Seven impenetrable particles of unequal masses

Point particles of masses 1, 3, 1, 2, 3, 2 and 2 keep that order in a hard box of length 1. H = −Σ(1/mᵢ)∂ᵢ², and ψ vanishes at every contact, so this is a billiard in a 7-simplex. Bound its ground energy E, in units of π².

Bounds are rounded outwards (lower ones down, upper ones up). Percentages come from the printed bounds.

Equal masses m are free fermions with E = 140/m, and adding mass lowers E, so 140/3 ≤ E ≤ 140.

Let s₀, …, s₇ be the gaps. Their product φ is positive, and its local energy Hφ/φ, whose minimum is a lower bound (Barta), is 2/(s₀s₁) + 2/(3s₁s₂) + 2/(s₂s₃) + 1/(s₃s₄) + 2/(3s₄s₅) + 1/(s₅s₆) + 1/(s₆s₇). Apply AM–GM with the weights (8, 2, 7, 4, 4, 4, 6)/35. The resulting monomial is least at s = (8, 10, 9, 11, 8, 8, 10, 6)/70, so π²E ≥ 8×35³/(6⁸·7⁷·8⁴⁰·9⁹·10²⁰·11¹¹·12¹⁰)^(1/35), or E ≥ 51.23.

Dropping the kinetic energy of every (k + 1)-th particle turns it into a wall that may stand anywhere. A block between walls costs e/length², and by Hölder the blocks together cost at least (Σ∛e)³. Unequal blocks are triangles and tetrahedra, certified by finite elements. Their e and all cube roots are rounded down.

k | frozen particles | blocks' masses and e | cost
1 | 1, 3, 5, 7 | (3) 1/3; (2) 1/2; (2) 1/2 | (0.693 + 0.793 + 0.793)³ ≥ 11.83
1 | 2, 4, 6 | (1) 1; (1) 1; (3) 1/3; (2) 1/2 | (1 + 1 + 0.693 + 0.793)³ ≥ 42.36
2 | 1, 4, 7 | (3, 1) 3.111; (3, 2) 2.062 | (1.459 + 1.272)³ ≥ 20.36
2 | 2, 5 | (1) 1; (1, 2) 3.643; (2, 2) 5/2 | (1 + 1.538 + 1.357)³ ≥ 59.09
2 | 3, 6 | (1, 3) 3.111; (2, 3) 2.062; (2) 1/2 | (1.459 + 1.272 + 0.793)³ ≥ 43.76
3 | 1, 5 | (3, 1, 2) 7.924; (2, 2) 5/2 | (1.993 + 1.357)³ ≥ 37.59
3 | 2, 6 | (1) 1; (1, 2, 3) 8.116; (2) 1/2 | (1 + 2.009 + 0.793)³ ≥ 54.95
3 | 3, 7 | (1, 3) 3.111; (2, 3, 2) 6.265 | (1.459 + 1.843)³ ≥ 36.00
3 | 4 | (1, 3, 1) 10.83; (3, 2, 2) 6.125 | (2.212 + 1.829)³ ≥ 65.98

Each particle moves in k of its k + 1 rows, so E ≥ 11.83 + 42.36 ≥ 54.19, E ≥ (20.36 + 59.09 + 43.76)/2 ≥ 61.60 and E ≥ (37.59 + 54.95 + 36.00 + 65.98)/3 ≥ 64.84. From above, try Πsᵃ, with a power a for each gap.

gap | adjacent Σ1/m | a | Σ(1/m)/(2a − 1) | mean s
s₀ | 1 | 5/4 | 2/3 | 3.5/29 = 0.121
s₁ | 1 + 1/3 = 4/3 | 3/2 | 2/3 | 4/29 = 0.138
s₂ | 1/3 + 1 = 4/3 | 3/2 | 2/3 | 4/29 = 0.138
s₃ | 1 + 1/2 = 3/2 | 3/2 | 3/4 | 4/29 = 0.138
s₄ | 1/2 + 1/3 = 5/6 | 5/4 | 5/9 | 3.5/29 = 0.121
s₅ | 1/3 + 1/2 = 5/6 | 5/4 | 5/9 | 3.5/29 = 0.121
s₆ | 1/2 + 1/2 = 1 | 5/4 | 2/3 | 3.5/29 = 0.121
s₇ | 1/2 | 1 | 1/2 | 3/29 = 0.103

With Σ(2a + 1) = 29 and the fourth column's sum, Dirichlet's integral gives π²E ≤ 28×27×(181/36)/4. A polynomial factor improves on it:

degree | terms | E ≤ | excess over 65.98 | time
0 | 1 | 96.29 | 46% | 6 ms
1 | 8 | 96.08 | 46% | 6 ms
2 | 36 | 87.15 | 32% | 9 ms
3 | 120 | 85.68 | 30% | 30 ms

So 65.98 ≤ E ≤ 85.68, where the lower bound is the cost of freezing particle 4, since each row is a bound by itself. The last trial state has the mean gaps (0.123, 0.136, 0.138, 0.143, 0.119, 0.118, 0.124, 0.099).